Ground-state bootstrap of an anharmonic well in a magnetic field

A spinless particle of unit mass and charge moves in ℝ², with ħ = 1, in a uniform field B = 2 across the plane. H = ½(p − A)² + V, with A = ½B(−y, x) and
  V = −3(x² + y²) − 0.5(x² + y²)² − 0.25x²y² + 0.25(x² + y²)³ − x².
Bound the ground energy E₀ on both sides.

Bounds, including those on V and trial energies, are rounded outwards (lower ones down, upper ones up). Widths, growth factors and percentages come from the printed numbers, and keep two significant digits.

Expanded,
  H = 0.5p_x² + 0.5p_y² − xp_y + yp_x + 0.25x⁶ + 0.75x⁴y² + 0.75x²y⁴ + 0.25y⁶ − 0.5x⁴ − 1.25x²y² − 0.5y⁴ − 3.5x² − 2.5y².
Means are averaged over the symmetries (x, y) → (−x, −y); y → −y with complex conjugation. The equations of motion are
  i[H, x] = p_x + y
  i[H, y] = p_y − x
  i[H, p_x] = p_y − 1.5x⁵ − 3x³y² − 1.5xy⁴ + 2x³ + 2.5xy² + 7x
  i[H, p_y] = −p_x − 1.5x⁴y − 3x²y³ − 1.5y⁵ + 2.5x²y + 2y³ + 5y
and stationarity gives
  O = xy: ⟨xp_y⟩ + ⟨yp_x⟩ − ⟨x²⟩ + ⟨y²⟩ = 0
  O = xp_x: ⟨p_x²⟩ + ⟨xp_y⟩ + ⟨yp_x⟩ − 1.5⟨x⁶⟩ − 3⟨x⁴y²⟩ − 1.5⟨x²y⁴⟩ + 2⟨x⁴⟩ + 2.5⟨x²y²⟩ + 7⟨x²⟩ = 0
  O = yp_y: ⟨p_y²⟩ − ⟨xp_y⟩ − ⟨yp_x⟩ − 1.5⟨x⁴y²⟩ − 3⟨x²y⁴⟩ − 1.5⟨y⁶⟩ + 2.5⟨x²y²⟩ + 2⟨y⁴⟩ + 5⟨y²⟩ = 0
No operator lowers the ground energy, so ⟨O†[H, O]⟩ ≥ 0:
  O = x − iy: −⟨xp_y⟩ + ⟨yp_x⟩ + ⟨x²⟩ + ⟨y²⟩ + 1 ≥ 0
  O = p_x + ip_y: −⟨p_x²⟩ − ⟨p_y²⟩ + 1.5⟨x⁵p_y⟩ − 1.5⟨x⁴yp_x⟩ + 3⟨x³y²p_y⟩ − 3⟨x²y³p_x⟩ + 1.5⟨xy⁴p_y⟩ − 1.5⟨y⁵p_x⟩ − 2⟨x³p_y⟩ + 2.5⟨x²yp_x⟩ − 2.5⟨xy²p_y⟩ + 2⟨y³p_x⟩ − 7⟨xp_y⟩ + 5⟨yp_x⟩ + 4.5⟨x⁴⟩ + 9⟨x²y²⟩ + 4.5⟨y⁴⟩ − 4.25⟨x²⟩ − 4.25⟨y²⟩ − 6 ≥ 0
  O = p_x − ip_y: ⟨p_x²⟩ + ⟨p_y²⟩ − 1.5⟨x⁵p_y⟩ + 1.5⟨x⁴yp_x⟩ − 3⟨x³y²p_y⟩ + 3⟨x²y³p_x⟩ − 1.5⟨xy⁴p_y⟩ + 1.5⟨y⁵p_x⟩ + 2⟨x³p_y⟩ − 2.5⟨x²yp_x⟩ + 2.5⟨xy²p_y⟩ − 2⟨y³p_x⟩ + 7⟨xp_y⟩ − 5⟨yp_x⟩ + 4.5⟨x⁴⟩ + 9⟨x²y²⟩ + 4.5⟨y⁴⟩ − 4.25⟨x²⟩ − 4.25⟨y²⟩ − 6 ≥ 0
  O = p_x − ix: −⟨p_x²⟩ + ⟨xp_y⟩ − ⟨yp_x⟩ − 1.5⟨x⁶⟩ − 3⟨x⁴y²⟩ − 1.5⟨x²y⁴⟩ + 5.75⟨x⁴⟩ + 7⟨x²y²⟩ + 0.75⟨y⁴⟩ + 4⟨x²⟩ − 1.25⟨y²⟩ − 3 ≥ 0
  O = p_y − iy: −⟨p_y²⟩ + ⟨xp_y⟩ − ⟨yp_x⟩ − 1.5⟨x⁴y²⟩ − 3⟨x²y⁴⟩ − 1.5⟨y⁶⟩ + 0.75⟨x⁴⟩ + 7⟨x²y²⟩ + 5.75⟨y⁴⟩ − 1.25⟨x²⟩ + 2⟨y²⟩ − 2 ≥ 0
Products of x and p are Weyl-ordered.

The lowest Landau level and V ≥ −9.759, which a sum of squares proves, give E₀ ≥ −8.759. With mixed moments, H equals −7.1 + Σ v†Gv, where the positive pivots of G's Gaussian elimination show that it is a sum of squares:
  v = (y², x², 1), G = [0.8978, 0.724, −2.24415; 0.724, 0.5932, −1.8315; −2.24415, −1.8315, 5.741], pivots ≈ 0.90, 0.0094, 0.081
    v†Gv = 0.5932x⁴ + 1.448x²y² + 0.8978y⁴ − 3.663x² − 4.4883y² + 5.741
  v = (p_y, ip_x, iy³, ix²y, x³, iy, x), G = [0.5, −0.1778, −0.3189, −0.5455, 0, 0.8168, −0.5; −0.1778, 0.5, 0, 0, 0.3295, 0.5, −0.5422; −0.3189, 0, 0.25, 0.375, −0.08554, −0.6989, 0.5058; −0.5455, 0, 0.375, 0.75, −0.1463, −1.349, 0.8652; 0, 0.3295, −0.08554, −0.1463, 0.25, 0.5963, −0.5466; 0.8168, 0.5, −0.6989, −1.349, 0.5963, 2.945, −2.12; −0.5, −0.5422, 0.5058, 0.8652, −0.5466, −2.12, 1.697], pivots ≈ 0.50, 0.44, 0.017, 0.037, 0.0014, 0.0055, 0.0018
    v†Gv = 0.5p_x² + 0.5p_y² − xp_y + yp_x + 0.25x⁶ + 0.75x⁴y² + 0.75x²y⁴ + 0.25y⁶ − 1.0932x⁴ − 2.698x²y² − 1.3978y⁴ + 0.163x² + 1.9883y² + 1.359
So E₀ ≥ −7.1.

By themselves, squares O†O with O above weight 3 add nothing, since their leading terms can't cancel. They count in the rows that impose both ⟨O†O⟩ ≥ 0 and ⟨O†[H, O]⟩ ≥ 0. The weights are 1 for x and y and 3 for each momentum. The table has the least and greatest ⟨H⟩ that the constraints allow, for all O up to a weight, from exactly checked semidefinite duals. The width between them is relative to E₀ − min V ≈ 3.72.

constraints | free moments | lower | upper | width | seconds
squares only | 17 | −6.98 | none | — | 0.02
both, weight 3 | 17 | −6.96 | −1.54 | 1.5 | 0.06
both, weight 4 | 30 | −6.135 | −3.34 | 0.75 | 0.1
both, weight 5 | 46 | −6.067 | −5.55 | 0.14 | 0.3
both, weight 6 | 63 | −6.03873 | −5.91 | 0.035 | 1
both, weight 7 | 87 | −6.03811 | −6.0336 | 0.0012 | 3
both, weight 8 | 117 | −6.03809 | −6.0345 | 9.7×10⁻⁴ | 10
both, weight 9 | 147 | −6.03791 | −6.0346 | 8.9×10⁻⁴ | 39
both, weight 10 | 187 | −6.03775890 | −6.0360 | 4.7×10⁻⁴ | 120

A trial state with 46 oscillator states a mode gives E₀ ≤ −6.03775887. With constraints left out at weight 7, each bound's distance from the opposite end of the best interval, [−6.03775890, −6.03775887], grows by the factor in brackets:

restriction | lower | upper
momenta appear in no product | −6.16 (×350) | −3.40 (×630)
no product of two momenta | −6.0393 (×4.4) | −5.972 (×16)
no O above weight 3 mixes variables | −6.091 (×150) | −4.37 (×400)
⟨O†[H, O]⟩ ≥ 0 only to weight 6, stationarity kept | −6.03816 (×1.1) | −6.0320 (×1.4)
⟨O†O⟩ only to weight 6 | −6.03815 (×1.1) | −6.013 (×6.0)

With ⟨H⟩ at most the trial state's energy, the constraints bound other means, beside uncertified values.

mean of | certified at weight 7 | an optimum with squares only
L = xp_y − yp_x | [2.423, 2.451] | 2.57
x² + y² | [2.7408, 2.7447] | 2.92
x² − y² | [1.9020, 1.9061] | 2.00
(x² + y²)² | [8.375, 8.394] | 8.52

The trial states (x + iy)ᵐ exp(−(x² + y²)/4v) have energies
  m = 0: 0.25/v − 6v − 4.25v² + 12v³ ≤ −2.139 at v = 0.57
  m = 1: 0.5/v − 1 − 12v − 12.75v² + 48v³ ≤ −3.542 at v = 0.42
  m = 2: 0.75/v − 2 − 18v − 25.5v² + 120v³ ≤ −4.145 at v = 0.34
  m = 3: 1/v − 3 − 24v − 42.5v² + 240v³ ≤ −4.232 at v = 0.29
  m = 4: 1.25/v − 4 − 30v − 63.75v² + 420v³ ≤ −3.921 at v = 0.25
At B = 0, weight 7 and a trial state put the ground energy in [−6.202063, −6.202003], so the diamagnetic shift is in [0.1642441, 0.1643042]. Keeping the zero-field state adds B²⟨x² + y²⟩/8 ≈ 1.36, which is 730% above the shift's upper bound. In other fields, at weight 7:

B | E₀ | ⟨xp_y − yp_x⟩
1 | [−6.1576, −6.1504] | [1.168, 1.246]
3 | [−5.8554, −5.8523] | [3.706, 3.745]
4 | [−5.6204, −5.6179] | [5.039, 5.063]